The ground-state spin of V₇Cr₃ as a polyhedron of 8 triangles and 4 quadrilaterals

Sites 1, 2, 7 are Cr³⁺ (s = 3/2); sites 3, 4, 5, 6, 8, 9, 10 are V⁴⁺ (s = 1/2). H = Σ J Sᵢ·Sⱼ over 20 bonds (model values, cm⁻¹):
J = 60 on 3–4, 3–6, 4–5, 5–6, 5–8, 5–10, 8–9, 9–10
J = 20 on 1–2, 1–4, 1–10, 2–7, 4–6, 4–10, 6–7, 6–8, 7–8, 8–10
J = 10 on 2–3, 2–9
Without diagonalizing, which total spin from 0 to 8 has the least energy E(S)? M is the total Sᶻ.

Bounds are rounded outwards (lower ones down, upper ones up). Differences and the percentage come from the printed bounds.

Lieb–Mattis fails on the loop 1–4–10–1, with its 3 antiferromagnetic bonds. A best collinear state turns 2, 4, 6, 8, 10 down and frustrates 4–6, 4–10, 6–8, 8–10, for an energy −305 + 2×20 = −265 and |M| = 1.

S(A) sums the spins on the sites A, and a ⊗ b → c gives the sizes of two spins and of their sum. In a coupled state Sᵢ acts as gᵢS(A) (projection theorem), with g = 1 at first. Joining A to B adds the energy K times the product S(A)·S(B), where K = Σ J gᵢgⱼ over the bonds between them:
  Align S(1,7) to 3: g = 1/2.
  Align S(4,6) to 1: g = 1/2, inner bonds 20×0.25 = 5.
  Align S(8,10) to 1: g = 1/2, inner bonds 20×0.25 = 5.
  S(8,10) with S₉, 1 ⊗ 1/2 → 1/2: product (0.75 − 2 − 0.75)/2 = −1, K = 2×60×(1/2) = 60, energy −60; g scales by (2 − 1)/0.75 = 4/3 and −1/3.
  S₃ with S(4,6), 1/2 ⊗ 1 → 1/2: product (0.75 − 0.75 − 2)/2 = −1, K = 2×60×(1/2) = 60, energy −60; g scales by (0.75 − 1)/0.75 = −1/3 and 4/3.
  S(3,4,6) with S(8,9,10), 1/2 ⊗ 1/2 → 1: product (2 − 0.75 − 0.75)/2 = 0.25, K = 2×20×(2/3)×(2/3) = 160/9, energy 40/9; g scales by 1/2 and 1/2.
  S(1,7) with S₂, 3 ⊗ 3/2 → 3/2: product (3.75 − 12 − 3.75)/2 = −6, K = 2×20×(1/2) = 20, energy −120; g scales by (12 − 6)/3.75 = 8/5 and −3/5.
  S(3,4,6,8,9,10) with S₅, 1 ⊗ 1/2 → 1/2: product (0.75 − 2 − 0.75)/2 = −1, K = 4×60×(1/3) = 80, energy −80; g scales by (2 − 1)/0.75 = 4/3 and −1/3.
  S(1,2,7) with S(3,4,5,6,8,9,10), 3/2 ⊗ 1/2 → 1: product (2 − 3.75 − 0.75)/2 = −1.25, K = 4×20×(4/9)×(4/5) + 2×10×(−3/5)×(−2/9) = 280/9, energy −350/9.
So min E ≤ 2×5 − 2×60 + 40/9 − 120 − 80 − 350/9 = −3100/9, with S = 1. A matrix-product state certifies E(1) ≤ −367.64. Any sector with a lower bound above that is out.

Split H − 68M into solvable pieces, whose minima add up to a lower bound. M′ is a piece's own M:
  2 S₁·S₂ − 4M′ is least at 3/2 ⊗ 3/2 → 1: 2×(−2.75) − 4×1 = −9.5; likewise S₂·S₇
  2 S₃·S₄ − 2M′ is least at 1/2 ⊗ 1/2 → 0: 2×(−0.75) − 2×0 = −1.5; likewise S₃·S₆, S₈·S₉ and S₉·S₁₀
  S₂·S(1,3) − 2M′ is least at 3/2 ⊗ 2 → 3/2: −3 − 2×(3/2) = −6; likewise S₂·S(1,9), S₂·S(3,7) and S₂·S(7,9)
  8 S₂·S(1,7) − 20M′ is least at 3/2 ⊗ 3 → 3/2: 8×(−6) − 20×(3/2) = −78
  22 S₅·S(4,6,8,10) is least at 1/2 ⊗ 2 → 3/2: 22×(−1.5) = −33
  8 S(1,4,10)² − 24M′ is least at spin 1/2: 8×0.75 − 24×(1/2) = −6; likewise S(6,7,8)²
  10 S(3,4,6)² is least at spin 1/2: 10×0.75 = 7.5; likewise S(8,9,10)²
  2 S(4,5,10)² is least at spin 1/2: 2×0.75 = 1.5; likewise S(5,6,8)²
  4 S(1,3)·S(2,4) − 8M′ is least at 2 ⊗ 2 → 1: 4×(−5) − 8×1 = −28; likewise S(1,9)·S(2,10), S(2,6)·S(3,7) and S(2,8)·S(7,9)
  34 S(3,5)·S(4,6) − 34M′ is least at 1 ⊗ 1 → 0: 34×(−2) − 34×0 = −68; likewise S(5,9)·S(8,10)
Bonds in several pieces get their full J: 8 + 2×4 + 2 + 2×1 = 20 on 1–2; 16 + 4 = 20 on 1–4, 4–10; 2×4 + 2×1 = 10 on 2–3; 34 + 20 + 4 + 2 = 60 on 3–4; 34 + 22 + 4 = 60 on 4–5 (and bonds equivalent by symmetry). The pieces' fields total 24 + 20 + 2×8 + 4 + 2×2 = 68 on 1, 7; 20 + 4×8 + 2×4 + 4×2 = 68 on 2; 34 + 2×8 + 4×2 = 58 on 3, 9; 34 + 24 + 8 + 2 = 68 on 4, 6, 8, 10; 2×34 = 68 on 5. The field missing on single spins costs at most 2×10×(1/2) = 10. Subtract the squares' s(s+1) terms, 138. The sum is −2×9.5 − 4×1.5 − 4×6 − 78 − 33 − 2×6 + 2×7.5 + 2×1.5 − 4×28 − 2×68 − 10 − 138 = −550, so at M = S, E(S) ≥ −550 + 68S. That reaches −367.64 at S ≈ 2.68, and excludes S ≥ 3.

A moment bound minimizes ⟨H⟩ requiring only ⟨O†O⟩ ≥ 0 for spin polynomials O of a given degree (at degree 3, scalars and vectors on connected sites), and that S² acts as S(S+1) in the moments used. Optimality adds two facts about a sector's lowest state: ⟨[H, Sᵢ·Sⱼ×Sₖ]⟩ = 0, and ⟨[O, [H, O]]⟩ ≥ 0 for O = Σ c Sᵢ·Sⱼ. Certified bounds on E(S) (costs are for S = 1), with a dash where one wasn't run:
S | multiplets | degree 1 (17 moments, <0.1 s) ≥ | degree 2 (231, 0.1 s) ≥ | + optimality (231, 0.4 s) ≥ | + degree 3 (1301, 2 s) ≥ | trial ≤
0 | 104 | −546.64 | −330.52 | −328.16 | −325.70 | −325.54
1 | 270 | −610.39 | −370.02 | −368.95 | −367.71 | −367.64
2 | 334 | −576.03 | −336.55 | −334.85 | −332.25 | −331.68
3 | 294 | −524.31 | −284.21 | – | – | –
The spins not listed are already excluded.

Degree 1 removes none; degree 2 removes S = 0 and 2. E(1) is enclosed to 0.07 cm⁻¹ (0.019% of 367.64). So the ground state has S = 1, as the collinear state suggests. The lowest level of another spin lies between −332.25 + 367.64 = 35.39 and −331.68 + 367.71 = 36.03 cm⁻¹ higher.

Uncertified mean ⟨Sᶻᵢ⟩ at M = S = 1 in the last relaxation (trial state in brackets): 0.96 (0.96) on {1,7}, −0.75 (−0.75) on {2}, 0.22 (0.22) on {3,9}, −0.21 (−0.21) on {4,6,8,10}, 0.21 (0.21) on {5}. Over all sites they add up to M, apart from rounding.